Delsarte–Yudin bounds for 124 axes on ℝP⁷ with the frame potential (1 − r²)⁶

N = 124 undirected axes in ℝ⁸ act as classical particles. Two at an angle θ have the distance r = sin θ. The energy E sums (1 − r²)⁶ over all 7626 pairs, and E₀ is its minimum.

Bounds are rounded outwards (lower ones down, upper ones up). Gaps come from the printed bounds, and shares of the gap are rounded so that they add up.

With t = cos²θ, a pair has f(t) = t⁶. The zonal polynomials of ℝP⁷ are P₁ = (8t − 1)/7, P₂ = (40t² − 20t + 1)/21, P₃ = (896t³ − 840t² + 180t − 5)/231, P₄ = (3840t⁴ − 5376t³ + 2240t² − 280t + 5)/429, … By the addition theorem, each structure factor S_k = 1 + (1/62) Σ_pairs P_k(t) is a sum of squares. For h = Σ c_k P_k,
E = 7688 c₀ − 62 h(1) + Σ_pairs (f − h) + 62 Σ_(k≥1) c_k S_k,
so E₀ ≥ 7688 c₀ − 62 h(1) if h ≤ f and c₁, c₂, … ≥ 0.

Where should h touch f? The uniform moments are ⟨t^j⟩ = 1/8, 3/80, 1/64, 1/128, … If S₁ to S_m vanished, a particle's 123 partners would have Σ t^j = 124⟨t^j⟩ − 1 = 29/2, 73/20, 15/16, −1/32, … up to j = m. Rule m, the Gauss or Radau quadrature for these sums, puts w partners at each root t of a polynomial. As f's derivatives are nonnegative, its Hermite interpolant there is an h ≤ f. Each has c_k ≥ 0, and proves E₀ ≥ 62 Σ w f. The last column is the rule's own 1 + Σ w P_(m+1)(t), which no real configuration can make negative. All entries are calculated from the unrounded t and w.
m | polynomial | t (w) | f(t) | lower bound | S_(m+1)
1 | 246t − 29 | 0.118 (123) | 2.684×10⁻⁶ | 0.02 | −3.7
2 | t(290t − 73) | 0 (65.4), 0.252 (57.6) | 0, 0.0002544 | 0.908 | −0.073
3 | 880t² − 230t + 1 | 0.004 (67.73), 0.257 (55.27) | 7.5×10⁻¹⁵, 0.0002877 | 0.985 | 2.4
At m = 4, the rule has a root outside (0, 1). Rule 3 has S₅ = 0.15, S₆ = 1.2, S₇ = 1.1, S₈ = 0.89, S₉ = 0.97, and nothing negative up to k = 16, so by duality those degrees add nothing.

For an explicit h of degree 3, round the nodes to 0.004, 0.004, 0.257, 0.257 (doubled where h is tangent). Calculated unrounded and shown to 7 decimals (or to one digit where that would give 0), f's divided differences are
order 0: 4×10⁻¹⁵, 4×10⁻¹⁵, 0.0002881, 0.0002881
order 1: 6×10⁻¹², 0.0011389, 0.0067269
order 2: 0.0045015, 0.0220871
order 3: 0.0695085
h = 4×10⁻¹⁵ + (6×10⁻¹²)(t − 0.004) + 0.0045015(t − 0.004)² + 0.0695085(t − 0.004)²(t − 0.257)
= −0.0000002 + 0.000108t − 0.0139182t² + 0.0695085t³
= 0.0005774 + 0.0102963 P₁ + 0.0269041 P₂ + 0.0179202 P₃.
Here f − h = (t − 0.004)²(t − 0.257)² f⁽⁴⁾(ξ)/24 ≥ 0, h(1) = 0.055698 and E₀ ≥ 0.98.

The best of 283 numerical descents has, numerically, 38 kinds of site, with t from 0 to 0.443. Its verified energy gives 0.985 ≤ E₀ ≤ 1.222. Relative to the upper bound, the gap is 98% at degree 1, 26% at 2 and 19% at 3.

Of the remaining gap of 0.237, Σ (f − h) supplies 72.1% (all shares are uncertified, and from unrounded values). Here the trial's pairs are assigned to the relaxed optimum's nearest shell in t:
r | partners, relaxed | partners, trial | share of gap
0.862 | 55.3 | 56.63 | 69.6%
0.998 | 67.7 | 66.37 | 2.5%
The S_k supply 27.9%. Forbidding P_k at degree 3 adds the last column to the relative gap. A 0 means zero within the solvers' tolerance.
k | c_k | relaxed S_k | trial S_k | share of gap | loss
1 | 0.0103 | 0 | 4.7×10⁻⁵ | under 0.1% | 81%
2 | 0.0269 | 0 | 0.011 | 7.6% | 79%
3 | 0.0180 | 0 | 0.043 | 20.3% | 6.3%

No slack term can exceed the gap, so a ground state has every r ≥ 0.44 (by interval bounds on the last f − h; the trial's least is 0.746) and S₁ ≤ 0.237/(62c₁) ≤ 0.38.